Bounds on the lowest ²A₁ and ⁴B₂ levels of LiH₃³⁺ (square, R = 1.5 bohr)

Three electrons move in the continuum around fixed nuclei: Li, H(1), H(2) and H(3) go round a square of side R, where R = 1.5. In atomic units Ĥ = h₁ + h₂ + h₃ + 1/r₁₂ + 1/r₁₃ + 1/r₂₃, with h = −∇²/2 − 3/r_Li − 1/r_H(1) − 1/r_H(2) − 1/r_H(3). Energies omit the nuclear repulsion, 2·1/1.5 + 2·3/1.5 + 1/2.121 + 3/2.121 ≈ 7.219. The point group is C2v, with Li at (0, 0, 0.71), H(1) at (0, 1.06, −0.35), H(2) at (0, 0, −1.41) and H(3) at (0, −1.06, −0.35). In each of the sectors ²A₁ (totally symmetric) and ⁴B₂ (transforming like y), the levels are E₀ ≤ E₁ ≤ …, with each multiplet counted once. Enclose E₀.

Bounds are rounded outwards (lower ones and ρ down, upper ones up). Percentage gaps come from the printed numbers.

The simplest bound unites the centres. With the hydrogen-like g_A = −∇²/2 − 6/r_A, h = (1/2)g_Li + (1/6)g_H(1) + (1/6)g_H(2) + (1/6)g_H(3), so dropping the repulsion and filling each g's shells gives at least −40.5 for doublets (1s² 2s) and −27 for quartets (1s 2s 2p). The states of h below −0.84 are counted by the eigenvalues above 1 of its Birman–Schwinger kernel. Expanding that in 2024 Sturmians, with a bound on the rest, shows that eigenvalue number 30 is at most 0.972, so there are only 29: 12×a₁ + 7×b₂ + 7×b₁ + 3×a₂. Gaussian orbitals |i⟩ approximate those, and 3×a₁ + b₂ + b₁ more allow for correlation. Bounds on their residuals prove h ≥ Σ eᵢ|i⟩⟨i| − 0.84(1 − P), where P projects on all 34. These are the main ones used below, with their radius about the centre of charge, their mean inverse distance from each kind of centre (which shows where they sit) and their e:

orbital | √⟨r²⟩ | ⟨1/r_Li⟩ | ⟨1/r_H(1)⟩ | ⟨1/r_H(2)⟩ | e
1a₁ | 0.879 | 2.97 | 0.69 | 0.48 | −6.330
2a₁ | 1.28 | 0.85 | 0.91 | 0.97 | −3.613
1b₂ | 1.42 | 0.79 | 0.96 | 0.57 | −3.160
1b₁ | 1.52 | 0.85 | 0.61 | 0.51 | −2.701
3a₁ | 2.0 | 0.79 | 0.58 | 0.59 | −2.376
4a₁ | 1.9 | 0.71 | 0.59 | 0.91 | −2.301
2b₂ | 1.9 | 0.68 | 0.64 | 0.54 | −2.021
5a₁ | 2.2 | 0.58 | 0.59 | 0.47 | −1.793
1a₂ | 2.3 | 0.51 | 0.52 | 0.43 | −1.703

Without repulsion a configuration has its bare energy, the sum of its e. Bazley's projection restores part of the repulsion: by Cauchy–Schwarz, 1/r₁₂ is at least the operator that is (Q r₁₂ Q)⁻¹ on a set Q of orbital pairs and 0 elsewhere. One use of it is to split Ĥ into pairs, as half the sum of hᵢ + hⱼ + 2/rᵢⱼ. Each term is then above −8.709 (³A₁) as a triplet and −9.758 (¹A₁) as a singlet. That gives (3/4)(−8.709 − 9.758) ≥ −13.851 for doublets, which have on average 3/2 pairs of each kind, and (3/2)(−8.709) ≥ −13.064 for quartets, whose three pairs are all triplets. With the three projected repulsions kept together, a state with an electron outside P is only known to lie above the other two electrons' bound plus that electron's −0.84. That is a ceiling on the bounds, at −11.113 − 0.84 = −11.953 for doublets and −9.304 − 0.84 = −10.144 for quartets. With all pairs in Q, the sectors with the lowest bounds are:

sector | lowest configuration | bare | configurations | E₀ ≥
²A₁ | (1a₁)² 2a₁ | −6.330 − 6.330 − 3.613 = −16.273 | 3559 | −13.448
²B₂ | (1a₁)² 1b₂ | −6.330 − 6.330 − 3.160 = −15.820 | 3272 | −12.970
²B₁ | (1a₁)² 1b₁ | −6.330 − 6.330 − 2.701 = −15.361 | 3272 | −12.514
²A₂ | (1a₁)² 1a₂ | −6.330 − 6.330 − 1.703 = −14.363 | 2987 | ceiling
⁴B₂ | 1a₁ 2a₁ 1b₂ | −6.330 − 3.613 − 3.160 = −13.103 | 1504 | −11.282
⁴B₁ | 1a₁ 2a₁ 1b₁ | −6.330 − 3.613 − 2.701 = −12.644 | 1504 | −10.819
⁴A₁ | 1a₁ 2a₁ 3a₁ | −6.330 − 3.613 − 2.376 = −12.319 | 1532 | −10.667
⁴A₂ | 1a₁ 1b₂ 1b₁ | −6.330 − 3.160 − 2.701 = −12.191 | 1444 | −10.338

The next bare energies in ²A₁ are (1a₁)² 3a₁ at −15.036, (1a₁)² 4a₁ at −14.961 and (1a₁)² 5a₁ at −14.453. The next bare energies in ⁴B₂ are 1a₁ 2a₁ 2b₂ at −11.964, 1a₁ 1b₂ 3a₁ at −11.866 and 1a₁ 1b₂ 4a₁ at −11.791. With Q limited to pairs of the lowest orbitals (42 s in all), the ceiling and the first two levels' bounds are:

orbitals | ²A₁ ceiling | E₀ ≥ | E₁ ≥ | ⁴B₂ ceiling | E₀ ≥ | E₁ ≥
2 | −12.121 | −13.673 | −13.658 | −10.331 | −12.512 | −11.868
3 | −12.119 | −13.669 | −13.656 | −10.191 | −11.384 | −11.373
4 | −12.117 | −13.666 | −13.654 | −10.191 | −11.384 | −11.373
6 | −12.087 | −13.623 | −13.041 | −10.172 | −11.361 | −11.354
9 | −12.078 | −13.606 | −12.909 | −10.166 | −11.336 | −10.875
13 | −12.074 | −13.596 | −12.564 | −10.163 | −11.320 | −10.536
29 | −12.060 | −13.574 | −12.540 | −10.157 | −11.306 | −10.352
31 | −12.036 | −13.543 | −12.506 | −10.150 | −11.297 | −10.344
34 | −11.953 | −13.448 | −12.412 | −10.144 | −11.282 | −10.327

For a normalized ψ of K symmetrized correlated Gaussians, λ = ⟨Ĥ⟩ is an upper bound and r = (Ĥ − λ)ψ is the residual. If λ < ρ ≤ E₁, then (Ĥ − E₀)(Ĥ − ρ) ≥ 0, which gives Temple's E₀ ≥ λ − ‖r‖²/(ρ − λ). Even with half its kinetic energy, h is certified to stay above −11.9. So with T the electrons' kinetic energy and any s > 0, Ĥ + c ≥ (T + s)/2 for c = 35.7 + s/2. Dividing the product by Ĥ + c discounts the residual's short wavelengths, and gives the weighted bound E₀ ≥ λ − μ(ρ + c)/(ρ − λ) for a certified μ ≥ 2⟨r|(T + s)⁻¹|r⟩. Both norms are rounded up far enough to cover the rounding of λ.

²A₁ has ρ = −12.412, s = 10 and c = 40.7:

K | λ | ‖r‖² | μ | Temple's bound | weighted bound | seconds
2 | −12.973 | 37.3 | 0.419 | −79.5 | −34.101 | 0.2
4 | −13.110 | 26.3 | 0.191 | −50.8 | −20.851 | 0.4
8 | −13.199 | 14.5 | 0.0814 | −31.7 | −16.125 | 0.9
16 | −13.237 | 13.2 | 0.0443 | −29.3 | −14.756 | 2.6
32 | −13.256 | 8.09 | 0.0145 | −22.85 | −13.742 | 7.7
64 | −13.263 | 4.27 | 0.00448 | −18.29 | −13.412 | 26
128 | −13.2650 | 2.33 | 0.00105 | −16.00 | −13.2999 | 95

In the last row ρ − λ = 0.8530, so the weighted bound subtracts 0.00105·28.288/0.8530 ≤ 0.0349.

⁴B₂ has ρ = −10.327, s = 10 and c = 40.7:

K | λ | ‖r‖² | μ | Temple's bound | weighted bound | seconds
2 | −10.910 | 25.6 | 0.384 | −54.9 | −30.916 | 0.2
4 | −11.083 | 18.8 | 0.159 | −36.0 | −17.471 | 0.5
8 | −11.167 | 13.6 | 0.0888 | −27.4 | −14.378 | 1.3
16 | −11.211 | 8.91 | 0.0363 | −21.3 | −12.459 | 3.1
32 | −11.228 | 5.62 | 0.0135 | −17.47 | −11.684 | 9.2
64 | −11.234 | 2.81 | 0.00411 | −14.34 | −11.372 | 27
128 | −11.2363 | 1.97 | 0.00112 | −13.41 | −11.2738 | 100

In the last row ρ − λ = 0.9093, so the weighted bound subtracts 0.00112·30.373/0.9093 ≤ 0.0375.

Here are the lower bounds together. In brackets is each one's gap to the best upper bound, relative to the ionization energy (the ion's ground energy, from a separate trial function, less this level's upper bound: −10.965 + 13.265 = 2.300 for ²A₁) and the mean electron repulsion (1.747 for ⁴B₂).

method | ²A₁ | ⁴B₂
united centres | −40.5 (1184%) | −27 (902%)
bare | −16.273 (131%) | −13.103 (107%)
pairs | −13.851 (25%) | −13.064 (105%)
Bazley, 34 orbitals | −13.448 (8.0%) | −11.282 (2.6%)
Temple | −16.00 (119%) | −13.41 (124%)
weighted | −13.2999 (1.5%) | −11.2738 (2.1%)
E₀ ∈ | [−13.2999, −13.2650] | [−11.2738, −11.2363]

⁴B₂ − ²A₁ is in [1.9912, 2.0636], and the first row whose bound on ⁴B₂ proves that order is "bare". Adding at least 7.218 for the centres puts ²A₁ above −6.082, at least 1.640 above separated ground-state Li⁺ + H + H⁺ + H⁺ (at most −(3 − 5/16)² − 1/2 ≤ −7.722, by a screened 1s² trial function). Adding at least 7.218 for the centres puts ⁴B₂ above −4.056, at least 1.444 above separated ground-state Li²⁺ + H + H + H⁺ (−9/2 − 1/2 − 1/2 = −5.5). The lowest doublet is ²A₁, as the same methods give ²B₂ ≥ −12.970, ²B₁ ≥ −12.514 and at least −11.953 in every other sector. The lowest quartet is ⁴B₂, as the same methods give ⁴B₁ ≥ −10.819, ⁴A₁ ≥ −10.667 and ⁴A₂ ≥ −10.338. The last trial functions have these means, which are not bounds (Σ runs over the electrons or their pairs, and equivalent centres are averaged):

state | kinetic energy | r₁₂ | Σ1/rᵢⱼ | Σ1/r_Li | Σ1/r_H(1) | Σ1/r_H(2)
²A₁ | 8.447 | 1.61 | 2.725 | 5.985 | 2.197 | 2.088
⁴B₂ | 7.109 | 1.98 | 1.747 | 4.360 | 2.480 | 2.053